The hyperfine ground state of a donor with 47 nuclei

A spin 1/2, S₁, has H = Σ A S₁·I (model values, MHz) with 1 × ²⁰⁹Bi (I = 9/2, A = 40), 4 × ²⁹Si (I = 1/2, A = 15), 6 × ²⁹Si (I = 1/2, A = 6), 12 × ²⁹Si (I = 1/2, A = 5) and 24 × ²⁹Si (I = 1/2, A = 4). Bound the lowest energy E₀.

Bounds are rounded outwards (lower ones down, upper ones up), term by term in the sums for δ. Errors come from the printed bounds.

E₀ is at least the sum of the minima of H's parts, and for spins a ≤ b a dot product lies between −a(b+1) and ab. Nucleus by nucleus, E₀ ≥ −40×(1/2)×(9/2 + 1) − 4×15×(1/2)×(1/2 + 1) − 6×6×(1/2)×(1/2 + 1) − 12×5×(1/2)×(1/2 + 1) − 24×4×(1/2)×(1/2 + 1) = −299.

Call the groups' total spins S₂ to S₆. A star of bonds has no sign problem, so by Perron–Frobenius the ground state has each at its largest size, K = 9/2 for S₂, 4×1/2 = 2 for S₃, 6×1/2 = 3 for S₄, 12×1/2 = 6 for S₅ and 24×1/2 = 12 for S₆. Lieb–Mattis gives its total spin, S = |9/2 + 2 + 3 + 6 + 12 − 1/2| = 27. The collinear state gives E₀ ≤ −(1/2)×(40×9/2 + 15×2 + 6×3 + 5×6 + 4×12) = −153, and group by group E₀ ≥ −40×(1/2)×(9/2 + 1) − 15×(1/2)×(2 + 1) − 6×(1/2)×(3 + 1) − 5×(1/2)×(6 + 1) − 4×(1/2)×(12 + 1) = −188.

Slice the couplings into nested layers, each with one coupling to a sum of spins S(…):
  25 S₁·S₂ ≥ −25×(1/2)×(9/2 + 1) = −68.75
  9 S₁·S(2,3) ≥ −9×(1/2)×(13/2 + 1) = −33.75
  S₁·S(2,3,4) ≥ −1×(1/2)×(19/2 + 1) = −5.25
  S₁·S(2,3,4,5) ≥ −1×(1/2)×(31/2 + 1) = −8.25
  4 S₁·S(2…6) ≥ −4×(1/2)×(55/2 + 1) = −57
So E₀ ≥ −173.

For spin 1/2 and A > 0 the ground state has every group up and the central spin down, mixed with single flip-flops. Its energy is −ΣAK/2 − δ, where the secular equation reads δ = Σ A²K/(2ΣAK + 2δ − A). Here 2ΣAK = 612 and A²K = 40²×9/2 = 7200, 15²×2 = 450, 6²×3 = 108, 5²×6 = 150, 4²×12 = 192. The right side falls with δ, so upper and lower bounds alternate, starting from half the largest A:
  δ ≤ 20 gives δ ≥ 7200/612 + 450/637 + 108/646 + 150/647 + 192/648 ≥ 11.76 + 0.7 + 0.16 + 0.23 + 0.29 = 13.14
  δ ≥ 13.14 gives δ ≤ 7200/598.28 + 450/623.28 + 108/632.28 + 150/633.28 + 192/634.28 ≤ 12.04 + 0.73 + 0.18 + 0.24 + 0.31 = 13.5
  δ ≤ 13.5 gives δ ≥ 7200/599 + 450/624 + 108/633 + 150/634 + 192/635 ≥ 12.02 + 0.721 + 0.17 + 0.236 + 0.302 = 13.449
  δ ≥ 13.449 gives δ ≤ 7200/598.898 + 450/623.898 + 108/632.898 + 150/633.898 + 192/634.898 ≤ 12.023 + 0.722 + 0.171 + 0.237 + 0.303 = 13.456
So E₀ ≥ −(612/4 + 13.456) = −166.456, and E₀ ≤ −166.449.

From above, couple spins of sizes a and b to c (a ⊗ b → c), step by step. In a coupled state Sᵢ acts as gᵢS(X) (projection theorem), with g = 1 at first. Joining X to Y adds the energy G times the product S(X)·S(Y), where G = Σ A gᵢgⱼ over the bonds between them:
  Align S(2,3) to 13/2: g = 4/13 for spin 2 and 9/13 for spin 9/2.
  Align S(4,5,6) to 21: g = 1/7 for spin 3, 2/7 for spin 6 and 4/7 for spin 12.
  S₁ with S(2,3), 1/2 ⊗ 13/2 → 6: product (42 − 0.75 − 48.75)/2 = −3.75, G = 40×(9/13) + 15×(4/13) = 420/13, energy −1575/13; g scales by (0.75 − 3.75)/42 = −1/14 and 15/14.
  S(1,2,3) with S(4,5,6), 6 ⊗ 21 → 27: product (756 − 42 − 462)/2 = 126, G = 6×(−1/14)×(1/7) + 5×(−1/14)×(2/7) + 4×(−1/14)×(4/7) = −16/49, energy −288/7.
So E₀ ≤ −1575/13 − 288/7 = −14769/91, with S = 27.

Diagonalizing 6 states certifies −166.4529 ≤ E₀ ≤ −166.4528 MHz. Measured from the upper end, and relative to the 13.4528 that it gains below the collinear state, the errors are 985% for nuclei, 160% for groups, 49% for layers, 0.024% for δ's lower bound on E₀ and 31% for the coupled state. At total Sᶻ = 27, ⟨Sᶻ⟩ ≈ −0.457 for S₁, 4.462 for S₂, 1.998 for S₃, 2.999 for S₄, 5.999 for S₅ and 11.999 for S₆.